Lattice gas on the edge-decorated honeycomb lattice, with a hard core, V₂, V₃, ε_A and ε_B

The infinite edge-decorated honeycomb lattice has sites (2,0), (0,2) of type A and (3,0), (1,1), (0,3) of type B, repeated with periods (2,2) and (−2,4), with metric R² = x² + xy + y². Each site has an occupation n = 0 or 1, and H = Σ V nᵢnⱼ, counting each pair once, with couplings labelled by symmetry class. No two particles may form a pair of class 1. A particle also costs ε_A on type A and ε_B on type B.

class | R² | example | pairs per site
1 | 1 | (2,0) to (1,1), A–B | 6/5
2 | 3 | (3,0) to (1,1), B–B | 6/5
3 | 4 | (2,0) to (0,2), A–A | 3/5

Bound the least energy per site E₀ at each density θ from 0 to close packing, for (V₂, V₃, ε_A, ε_B) = (5, 2, 0, 4), (5, 2, 5, 0) and (5, 1, 4, 0).

With spatial averages θ = ⟨n⟩ and P = ⟨nᵢnⱼ⟩, the energy per site is E = (6/5)V₂P₂ + (3/5)V₃P₃ + (2/5)ε_A θ_A + (3/5)ε_B θ_B. An inequality that holds in every state of a small cluster can be averaged over all the cluster's symmetry images. That makes it a linear constraint on these moments in any configuration, periodic or not. Below, a, b, c, … are the values on a cluster's sites, in order, and brackets give the classes of their pairs. Coexisting domains of two structures attain the chord between their points (θ, E). Kanamori's method proves a chord to be E₀ by writing E minus the chord as a sum of nonnegative terms. Overall θ = (2θ_A + 3θ_B)/5.

For (5, 2, 0, 4), E = (12/5)θ_B + 6P₂ + (6/5)P₃. A search of periodic cells suggests these structures, with moments (θ_A, θ_B, P₂, P₃):
I: the empty lattice; (0, 0, 0, 0); θ = 0, E = 0
II: particles only where x − y ≡ 1 mod 3 (5-site cell); (1/2, 0, 0, 0); θ = 1/5, E = 0
III: particles on type A and vacancies on type B; (1, 0, 0, 1); θ = 2/5, E = 6/5
IV: vacancies on type A and particles on type B; (0, 1, 1, 0); θ = 3/5, E = 42/5

Chord I–II is exact, as E = (12/5)θ_B + 6P₂ + (6/5)P₃ ≥ 0.
On the straight row a (2,0), b (1,1), c (0,2) [types ABA; ab, bc excluded; ac in class 3], the integer N = a+b+c has ⟨N⟩ = 2θ_A + θ_B and ⟨N²⟩ = 2θ_A + θ_B + 2P₃, so (N−1)(N−2) ≥ 0 gives L₁ = 1 − 2θ_A − θ_B + P₃ ≥ 0.
Chord II–III is exact, as E − (6θ − 6/5) = (6/5)L₁ + 6P₂ ≥ 0.
On (2,0), (0,2) [types AA; in class 3], L₂ = ⟨a(1−b)⟩ = θ_A − P₃ ≥ 0.
On the triangle a (2,0), b (3,0), c (1,1) [types ABB; ab, ac excluded; bc in 2], (a+b+c−1)(a+b+c−2) ≥ 0 gives L₃ = 1 − θ_A − 2θ_B + P₂ ≥ 0.
Chord III–IV is exact, as E − (36θ − 66/5) = (36/5)L₁ + 6L₂ + 6L₃ ≥ 0.
Also 3/5 − θ = (1/5)L₁ + (1/5)L₂ + (1/5)L₃ + (1/5)(1 − P₂), so IV is close-packed.

So at chemical potential μ the ground state has θ = 1/5 for 0 < μ < 6 and θ = 2/5 for 6 < μ < 36. A linear program at fixed θ also bounds E₀, starting from the range that the one-site moments leave each term alone (Fréchet's inequalities). The table gives its bound at the θ of II, III and IV as larger clusters are admitted, and the worst gap there, relative to |E| = 42/5 of IV.

θ | 1/5 | 2/5 | 3/5 | gap
each term alone (Fréchet) | 0 | 4/5 | 9/5 | 79%
plus L on ≤ 3 sites | 0 | 6/5 | 42/5 | 0

For (5, 2, 5, 0), E = 2θ_A + 6P₂ + (6/5)P₃. The candidates are:
I: θ = 0, E = 0
V: particles only where x − y ≡ 0 mod 6 (5-site cell); (0, 1/3, 0, 0); θ = 1/5, E = 0
VI: particles only at (0,−2), (2,−1), (3,0), (−2,1), (7,1), (0,2), (1,4), (1,7), with periods (4,4), (−4,8) (20-site cell); (1/4, 1/2, 1/4, 0); θ = 2/5, E = 2
IV: θ = 3/5, E = 6

Chord I–V is exact, as E = 2θ_A + 6P₂ + (6/5)P₃ ≥ 0.
On the centred triangle a (2,−1), b (2,0), c (3,0), d (1,1) [types BABB; ab, bc, bd excluded; ac, ad, cd in 2], N = a+b+c+d has ⟨N⟩ = θ_A + 3θ_B and ⟨N²⟩ = θ_A + 3θ_B + 6P₂, so (N−1)(N−2) ≥ 0 gives L₄ = 1 − θ_A − 3θ_B + 3P₂ ≥ 0.
Chord V–VI is exact, as E − (10θ − 2) = 2L₄ + (6/5)P₃ ≥ 0.
Chord VI–IV is exact, as E − (20θ − 6) = 6L₃ + (6/5)P₃ ≥ 0.
So θ = 1/5 for 0 < μ < 10 and θ = 2/5 for 10 < μ < 20.

For (5, 1, 4, 0), E = (8/5)θ_A + 6P₂ + (3/5)P₃. The candidates are:
I: θ = 0, E = 0
V: θ = 1/5, E = 0
VII: particles only where 8x + y ≡ 2, 10, 15 mod 18 (15-site cell); (1/3, 2/9, 0, 0); θ = 4/15, E = 8/15
VIII: particles only at (0,−4), (2,−2), (−1,−1), (−4,0), (3,0), (−2,1), (7,1), (0,2), (4,2), (1,4), (2,6), (4,7), with periods (−4,8), (10,4) (40-site cell); (3/8, 1/4, 1/24, 0); θ = 3/10, E = 17/20
VI: θ = 2/5, E = 19/10
IV: θ = 3/5, E = 6

Chord I–V is exact, as E = (8/5)θ_A + 6P₂ + (3/5)P₃ ≥ 0.
Chord V–VII is exact, as E − (8θ − 8/5) = (8/5)L₄ + (6/5)P₂ + (3/5)P₃ ≥ 0.
On a (4,−4), b (6,−4), c (3,−3), d (0,−2), e (1,−2), f (2,−2), g (6,−2), k (2,−1), l (5,−1), m (−2,0), o (2,0), p (3,0), r (4,0), s (1,1), t (4,1), u (−2,2), v (−1,2), w (0,2), β (4,2), γ (0,3), ζ (0,4), η (2,4) [types AABABAABBAABABBABAABAA], add these lines, whose means follow the arrows:
  −(a + d + g + o + u + β + ζ) − 3(f + r + w) → −16θ_A
  −(c + e + l + t + v + γ) − 3(k + p + s) → −15θ_B
  2(ce + ck + ek + lp + lt + pt + sv + sγ + vγ) → 18P₂
  ab + af + bg + df + dm + fo + gr + mu + or + ow + rβ + uw + wζ + βη + ζη → 15P₃
  ak + dk + gp + pβ + su + sζ − (bc + bl + em + mv + tη + γη) → 0, in a further class 4, with R² = 7
Over 102,760 allowed states the least sum is −9, so L₅ = 9 − 16θ_A − 15θ_B + 18P₂ + 15P₃ ≥ 0.
Chord VII–VIII is not proved: E − ((19/2)θ − 221/110) = (97/55)L₄ + (3/110)L₅ + (12/55)P₂ + (21/110)P₃ ≥ 0 falls 1/110 short, at moments (4/11, 7/33, 0, 0) for which no structure was found.
Chord VIII–VI is exact, as E − ((21/2)θ − 23/10) = (3/10)L₁ + 2L₄ + (3/10)P₃ ≥ 0.
Chord VI–IV is exact, as E − ((41/2)θ − 63/10) = (3/10)L₁ + 6L₃ + (3/10)P₃ ≥ 0.
So θ = 1/5 for 0 < μ < 8 and θ = 2/5 for 21/2 < μ < 41/2. This leaves out the structures next to an unproved chord.

The searches whose results were kept took 0.7 s.